The spinless Salpeter equation for two quarks of mass 5 GeV in the Debye-screened Cornell potential

In the continuum in three dimensions (ħ = c = 1, r in GeV⁻¹), H = 2√(p² + 25) + V(r), with V = −0.5e^(−0.4r)/r + 0.5(1 − e^(−0.4r)). Bound the lowest level E for ℓ = 0, 1 and 2. Gaps are relative to the binding energy below 10.5.

Bounds are rounded outwards (lower ones down, upper ones up). Gaps and other percentages come from the printed numbers.

Two local substitutes for the root give lower bounds. One is Herbst's inequality, which in the sector ℓ is |p| ≥ C/r with C = 2Γ(ℓ/2 + 1)²/Γ(ℓ/2 + ½)². It's applied after √(p² + 25) ≥ s|p| + 5√(1 − s²) for any s in [0, 1]. The other uses that the square root is operator monotone: for any φ(r), 25 + p² ≥ M = 25 + φ′ + (2ℓ + 2)φ/r − φ², so H ≥ V + 2√M if M ≥ 0. From above, the root lies below each tangent (25 + p² + μ²)/(2μ), which gives a Schrödinger operator, and Ritz's method can take it exactly in momentum space. All bounds are proved in interval arithmetic. Brackets show the gap to the best bound on the other side.

For ℓ = 0, where the binding energy is about 0.511 (uncertified):
- With C = 2/π and s = 0.41, V + 0.82C/r ≥ 0.3138, with its minimum at r ≈ 0.41, and the mass adds about 9.1209, so E ≥ 9.434 (109%).
- φ = 0.5/r gives M = 0.25/r² + 25 and E ≥ 8.88 (217%), tightest at r ≈ 0.17.
- φ = 0.11/r + 1.49r/(0.05 + r) gives M = 0.0979/r² + 25 + 4.1422/(0.05 + r) − 1.49r/(0.05 + r)² − 2.2201r²/(0.05 + r)² and E ≥ 9.961 (5.7%), tightest at r ≈ 0.054 and 0.79.
- φ = 0.107/r + 1.598r/(0.05 + r) − 0.59r e^(−2r) gives M = 0.095551/r² + 25 + 4.452028/(0.05 + r) − 1.598r/(0.05 + r)² − 2.553604r²/(0.05 + r)² − 1.64374e^(−2r) + 1.18r e^(−2r) + 1.88564r²e^(−2r)/(0.05 + r) − 0.3481r²e^(−4r) and E ≥ 9.975 (2.9%), tightest at r ≈ 0.53, 1.5 and ∞.
- The best φ solves a Klein–Gordon problem: a validated node count shows 25 + p² ≥ max(9.9814 − V, 0)²/4, so E ≥ 9.9814 (1.7%).
- The nonrelativistic tangent μ = 5 adds 10 to the level of p²/5 + V, at most 0.02008, so E ≤ 10.0201 (7.6%).
- The tangent μ = 5.21 adds about 10.008464 to the level of p²/5.21 + V, at most 0.003337, so E ≤ 10.0119 (6.0%).
- The radial function e^(−1.6r) has ⟨V⟩ = −3523/7290 ≈ −0.48326 and ⟨p²⟩ = 2.56, so Jensen's inequality would put its kinetic term below 10.49953. Its momentum density, ∝ p²/(p² + 2.56)⁴, gives about 10.47601, so E ≤ 9.9928 (2.2%).
- Polynomials of 4, 6 and 8 terms times e^(−3r) give E ≤ 9.99219, 9.99016 and 9.98990 (1.7 s).
So 9.9814 ≤ E ≤ 9.98990, a gap of 1.7%. The last Ritz step gained 3.1% of that.

For ℓ = 1, where the binding energy is about 0.126 (uncertified):
- With C = π/2 and s = 0.22, V + 0.44C/r ≥ 0.5, with its minimum at r → ∞, and the mass adds about 9.754999, so E ≥ 10.254 (95%).
- φ = 1.5/r gives M = 2.25/r² + 25 and E ≥ 10.236 (109%), tightest at r ≈ 1.3.
- φ = 0.64/r + 0.5r e^(−0.2r) gives M = 1.5104/r² + 25 + 1.86e^(−0.2r) − 0.1r e^(−0.2r) − 0.25r²e^(−0.4r) and E ≥ 10.361 (10%), tightest at r ≈ 1.3 and 4.6.
- φ = 0.085/r + 0.133r e^(−0.2r) + 0.7928r/(0.2 + r) gives M = 0.247775/r² + 25 + 0.64239e^(−0.2r) − 0.0266r e^(−0.2r) + 3.829224/(0.2 + r) − 0.017689r²e^(−0.4r) − 0.2108848r²e^(−0.2r)/(0.2 + r) − 0.7928r/(0.2 + r)² − 0.62853184r²/(0.2 + r)² and E ≥ 10.37298 (0.55%), tightest at r ≈ 1.7 and 6.2.
- The best φ gives E ≥ 10.373637 (0.033%).
- The nonrelativistic tangent μ = 5 adds 10 to the level of p²/5 + V, at most 0.3767970, so E ≤ 10.376797 (2.5%).
- The tangent μ = 5.09 adds about 10.0015914 to the level of p²/5.09 + V, at most 0.3736311, so E ≤ 10.375223 (1.3%).
- The radial function r e^(−0.97r) has ⟨V⟩ ≈ 0.1895951 and ⟨p²⟩ = 0.9409, so Jensen's inequality would put its kinetic term below 10.1864420. Its momentum density, ∝ p⁴/(p² + 0.9409)⁶, gives about 10.1844527, so E ≤ 10.374048 (0.33%).
- Polynomials of 4, 6 and 8 terms times r e^(−1.5r) give E ≤ 10.3737397, 10.3736796 and 10.3736781 (1.9 s).
So 10.373637 ≤ E ≤ 10.3736781, a gap of 0.033%. The last Ritz step gained 3.6% of that.

For ℓ = 2, where the binding energy is about 0.0149 (uncertified):
- With C = 8/π and s = 0.14, V + 0.28C/r ≥ 0.5, with its minimum at r → ∞, and the mass adds about 9.90152, so E ≥ 10.4015 (561%).
- φ = 0.6/r + 0.322r e^(−0.2r) gives M = 2.64/r² + 25 + 1.8676e^(−0.2r) − 0.0644r e^(−0.2r) − 0.103684r²e^(−0.4r) and E ≥ 10.4831 (13%), tightest at r ≈ 5.6.
- φ = 0.013/r + 0.16r e^(−0.2r) + 10.4/(20 + r) gives M = 0.064831/r² + 25 + 1.11584e^(−0.2r) − 0.032r e^(−0.2r) − 0.0256r²e^(−0.4r) + 62.1296/(r(20 + r)) − 3.328r e^(−0.2r)/(20 + r) − 118.56/(20 + r)² and E ≥ 10.48458 (3.2%), tightest at r ≈ 2.9 and 5.5.
- φ = 0.15/r + 0.106r e^(−0.2r) + 14.02/(20 + r) − 0.3575r/(0.25 + r²) gives E ≥ 10.48491 (1.0%), tightest at r ≈ 3.1 and 7.0.
- The best φ gives E ≥ 10.4850581 (0.019%).
- The nonrelativistic tangent μ = 5 adds 10 to the level of p²/5 + V, at most 0.48589310, so E ≤ 10.4858931 (5.6%).
- The tangent μ = 5.048 adds about 10.00045642 to the level of p²/5.048 + V, at most 0.48498237, so E ≤ 10.4854388 (2.6%).
- The radial function r² e^(−0.71r) has ⟨V⟩ ≈ 0.38530507 and ⟨p²⟩ = 0.5041, so Jensen's inequality would put its kinetic term below 10.10031683. Its momentum density, ∝ p⁶/(p² + 0.5041)⁸, gives about 10.09993568, so E ≤ 10.4852408 (1.2%).
- Polynomials of 4, 6 and 8 terms times r² e^(−0.8r) give E ≤ 10.48506857, 10.48506155 and 10.48506095 (1.8 s).
So 10.4850581 ≤ E ≤ 10.48506095, a gap of 0.019%. The last Ritz step gained 21% of that.

The step from ℓ = 0 to ℓ = 1 is therefore between 0.3837 and 0.3923 GeV.